Heat-bath dynamics of sequences of 4 letters with forbidden neighbours

Each site of an infinite chain holds one of a, b, c, d. There may be no string bd, ca, cc, db or dd. All allowed configurations have equal weight. At rate 1 each site is redrawn given all the others. Bound the generator's gap Δ in equilibrium.

All bounds are rounded outwards (lower ones down, upper ones up). The percentage width comes from the printed bounds, as does the percentage after “at least”, which is rounded down.

Minus the generator is H = Σhᵢ, with projectors hᵢ = 1 − (conditional average over site i). In each context, with a dot for that site, the odds of a:b:c:d are
1:1:0:1 in a·a a·c
1:1:1:0 in a·b b·b
1:0:1:0 in a·d b·d d·b d·d
1:1:0:0 in b·a b·c
0:1:0:1 in c·a c·c
Elsewhere its value is forced.
The moves connect all fillings of 3 or more sites, so only constants are invariant.

H² is H plus anticommutators, and only nearby ones can be negative. They obey {hᵢ,hⱼ} ≥ −c(hᵢ + hⱼ), with c the largest canonical correlation below 1 between the two sites, given the rest. The leading cases, one for each nonzero value:
context | joint weights | c²
a··a | [[1,1,0,1], [1,1,0,0], [0,1,0,1], [1,0,0,0]] | 36x² − 17x + 1 = 0, x = (17 + √145)/72
a··b | [[1,1,1,0], [1,1,1,0], [0,1,0,0], [1,0,1,0]] | 1/3
b··a | [[1,1,0,1], [1,1,0,0], [0,1,0,1], [0,0,0,0]] | (36x − 1)(4x − 1) = 0, x = 1/4
b··b | [[1,1,1,0], [1,1,1,0], [0,1,0,0], [0,0,0,0]] | 2/9
c··b | [[0,0,0,0], [1,1,1,0], [0,0,0,0], [1,0,1,0]] | 1/6
So c ≤ 0.636: H² ≥ (1 − 2c)H has coefficient −0.272 and fails.

The transfer matrix on a, b, c, d is [[1,1,1,1], [1,1,1,0], [0,1,0,1], [1,0,1,0]]. From x(x³ − 2x² − 3x + 2) = 0 its top eigenvalue is 2.814, with left vector (1, 1.103, 1, 0.7108) and right (1, 0.8136, 0.4756, 0.5244). Unrounded, these give P(aa) = 0.129, P(ab) = 0.105, P(ac) = 0.062, P(ad) = 0.068, P(ba) = 0.143, P(bb) = 0.116, P(bc) = 0.068, P(cb) = 0.105, P(cd) = 0.068, P(da) = 0.092, P(dc) = 0.044.

Upper bounds. A test function Σₓe^(ikx)uₓ gives Δ ≤ f/S, its Dirichlet form over its variance, per site. Below, [w] is 1 where the string w occurs and 0 elsewhere. For u = [c] − [d] at k = π, f sums probability × rate × |change|² over one direction of each move that contributes: a(c→a)b 0.0374 × 1/3 × 1; a(c→a)d 0.0241 × 1/2 × 1; a(c→b)b 0.0374 × 1/3 × 1; a(d→a) 0.0679 × 1/3 × 1; a(d→b) 0.0679 × 1/3 × 1; b(c→a)b 0.0413 × 1/3 × 1; b(c→a)d 0.0266 × 1/2 × 1; b(c→b)b 0.0413 × 1/3 × 1; c(d→b) 0.0679 × 1/2 × 1; d(c→a) 0.0438 × 1/2 × 1. S is the Fourier sum of the covariances at all distances, and both come from unrounded values. The best few distinct bounds from each length of string, with k the best multiple of π/2 or π/3 for each u:
u | mean | covariance at distance 0, 1, … | k | S | f | Δ ≤
[c] | 0.173 | 0.143, −0.0300, 0.0138 | π | 0.256 | 0.0997 | 0.390
[d] | 0.136 | 0.117, −0.0184, 0.0159 | π | 0.2106 | 0.07920 | 0.377
[b] − [c] | 0.154 | 0.476, −0.0807, 0.0583 | π | 0.849 | 0.321 | 0.379
[c] − [d] | 0.0374 | 0.308, −0.113, 0.0611 | π | 0.763 | 0.179 | 0.235
[cd] | 0.0679 | 0.0633, −0.00461, 0.00397 | π | 0.08661 | 0.06789 | 0.784
[da] | 0.0920 | 0.0836, −0.00847, 0.00316 | π | 0.1084 | 0.07556 | 0.698
Optimizing u on 2, 3, 4, 5 sites (7, 20, 56, 158 parameters, 0.1 s) gives Δ ≤ 0.1539, 0.1481, 0.1477, 0.1477 at k = π.

Lower bounds. Let εₘ be the least nonzero level of m consecutive terms with the worst fixed boundary. Terms more than 1 apart commute, so their products are ≥ 0, and ‖h‖ ≤ 1. Squaring the block and adding its translates, as Knabe did, then gives Δ ≥ (mεₘ − 1)/(m − 1), which no length below makes positive. Gosset and Mozgunov's weights j(m + 1 − j) on the terms give (35/32)(ε₅ − 1/7) at m = 5. A semidefinite program also finds a γ for which H² − γH splits into positive m-term pieces and positive distant products, so Δ ≥ γ.
m | largest matrix | εₘ ≥ | that boundary | Gosset–Mozgunov | unknowns in the program | γ | seconds
2 | 9 | 0.3648 | a…a | none | 20 | fails (≈ −0.0093) | 0.03
3 | 25 | 0.2537 | a…a | none | 225 | 0.130 | 0.1
4 | 71 | 0.2184 | a…a | 0.0219 | 1981 | 0.1456 | 2
5 | 199 | 0.1987 | a…a | 0.0610 | – | not run | 0.1

So 0.1456 ≤ Δ ≤ 0.1477, a width of 1.4% of the upper bound. The level ε₅ exceeds Δ by at least 34%.